Casimir bounds for Ni₆Mn as a 7-site fragment of the body-centred cubic lattice

Sites 1…6 are Ni²⁺ (s = 1); site 7 is Mn²⁺ (s = 5/2). H = Σ J Sᵢ·Sⱼ over 8 bonds (model values, cm⁻¹):
J = 8 on 5–7
J = 4 on 1–2, 1–3, 2–6, 2–7, 3–6, 3–7, 4–7
Bound E₀, the lowest of its 4374 energies, by splitting H into solvable pieces.

Bounds are rounded outwards (lower ones down, upper ones up). Gaps, the slack and its shares come from the printed numbers.

If H is a sum of pieces, E₀ is at least the sum of their lowest eigenvalues. S(A) sums the spins on the sites A, so S(A)² = Σ s(s+1) + 2Σ Sᵢ·Sⱼ. Two such spins of sizes a and b, coupled to c (written a ⊗ b → c), have S(A)·S(B) = [c(c+1) − a(a+1) − b(b+1)]/2. Images are under the 4 symmetries generated by (2 3) and (1 6).

Minimizing each bond, E₀ ≥ −4×4×1×(1 + 1) − 3×4×1×(5/2 + 1) − 8×1×(5/2 + 1) = −102. That would need S₂·S(1,6,7) = −2×2 − 3.5 = −7.5, below its minimum −5.5.

A star is a site with some of its neighbours. A linear program shares the couplings among stars:
  4 S₂·S(1,6,7) ≥ −4×1×(9/2 + 1) = −22; likewise S₃·S(1,6,7)
  4 S₇·S(4,5) ≥ −4×2×(5/2 + 1) = −28
  4 S₅·S₇ ≥ −4×1×(5/2 + 1) = −14
Pairs in several pieces get their full J: 2×4 = 8 on 5–7 (and pairs equivalent by symmetry). So E₀ ≥ −2×22 − 28 − 14 = −86. Bicliques such as S(2,3)·S(1,6,7) gain nothing.

Any state's mean energy bounds E₀ from above. A collinear state with 2, 3, 4, 5 down satisfies every bond and gives −20 − 3×10 − 4×4 = −66. In a coupled state Sᵢ acts as gᵢS(A) (projection theorem), with g = 1 at first. Joining A to B adds the energy K times the product S(A)·S(B), where K = Σ J gᵢgⱼ over the bonds between them:
  Align S(1,6) to 2: g = 1/2.
  Align S(2,3,4) to 3: g = 1/3.
  S₅ with S₇, 1 ⊗ 5/2 → 3/2: product (3.75 − 2 − 8.75)/2 = −3.5, K = 8, energy −28; g scales by (2 − 3.5)/3.75 = −2/5 and 7/5.
  S(1,6) with S(5,7), 2 ⊗ 3/2 → 7/2: product (15.75 − 6 − 3.75)/2 = 3, K = 0, energy 0; g scales by (6 + 3)/15.75 = 4/7 and 3/7.
  S(1,5,6,7) with S(2,3,4), 7/2 ⊗ 3 → 1/2: product (0.75 − 15.75 − 12)/2 = −13.5, K = 4×4×(2/7)×(1/3) + 3×4×(1/3)×(3/5) = 412/105, energy −1854/35.
So E₀ ≤ −28 − 1854/35 = −2834/35, with S = 1/2.

method | certified E₀ | relative gap to −83.042
8 bonds | ≥ −102.000 | 23%
+ 21 stars | ≥ −86.000 | 3.6%
+ 4 bicliques | ≥ −86.000 | 3.6%
+ mixtures of S(A)², S(B)², S(A)·S(B) (<0.1 s) | ≥ −86.000 | 3.6%
SDP, ⟨O†O⟩ ≥ 0 for O linear in the spins (12 moments, <0.1 s) | ≥ −115.667 | 39%
SDP, O quadratic (111 moments, <0.1 s) | ≥ −83.116 | 0.089%
collinear | ≤ −66.000 | 21%
coupled | ≤ −80.971 | 2.5%
diagonalization (blocks ≤ 140, <0.1 s) | −83.043 to −83.042 | 0

Uncertified ⟨Sᵢ·Sⱼ⟩, averaged over images, in the ground state (coupled state in brackets): −1.30 (−1.29) on 1–2, −2.75 (−2.70) on 2–7, −3.24 (−2.70) on 4–7, −3.40 (−3.50) on 5–7. The last split's slack, −83.042 + 86 = 2.958, divides among its pieces by how far their means in that state (from unrounded correlations) exceed their minima:
piece | mean | minimum | share with images
4 S₇·S(4,5) | −26.57 | −28 | 48%
4 S₂·S(1,6,7) | −21.433 | −22 | 38%
4 S₅·S₇ | −13.61 | −14 | 13%
Rounding makes the shares total 99%.

Diagonalization finds S = 1/2 for the ground state. It puts other total spins, led by 3/2, above −79.191, so at least 3.851 cm⁻¹ higher.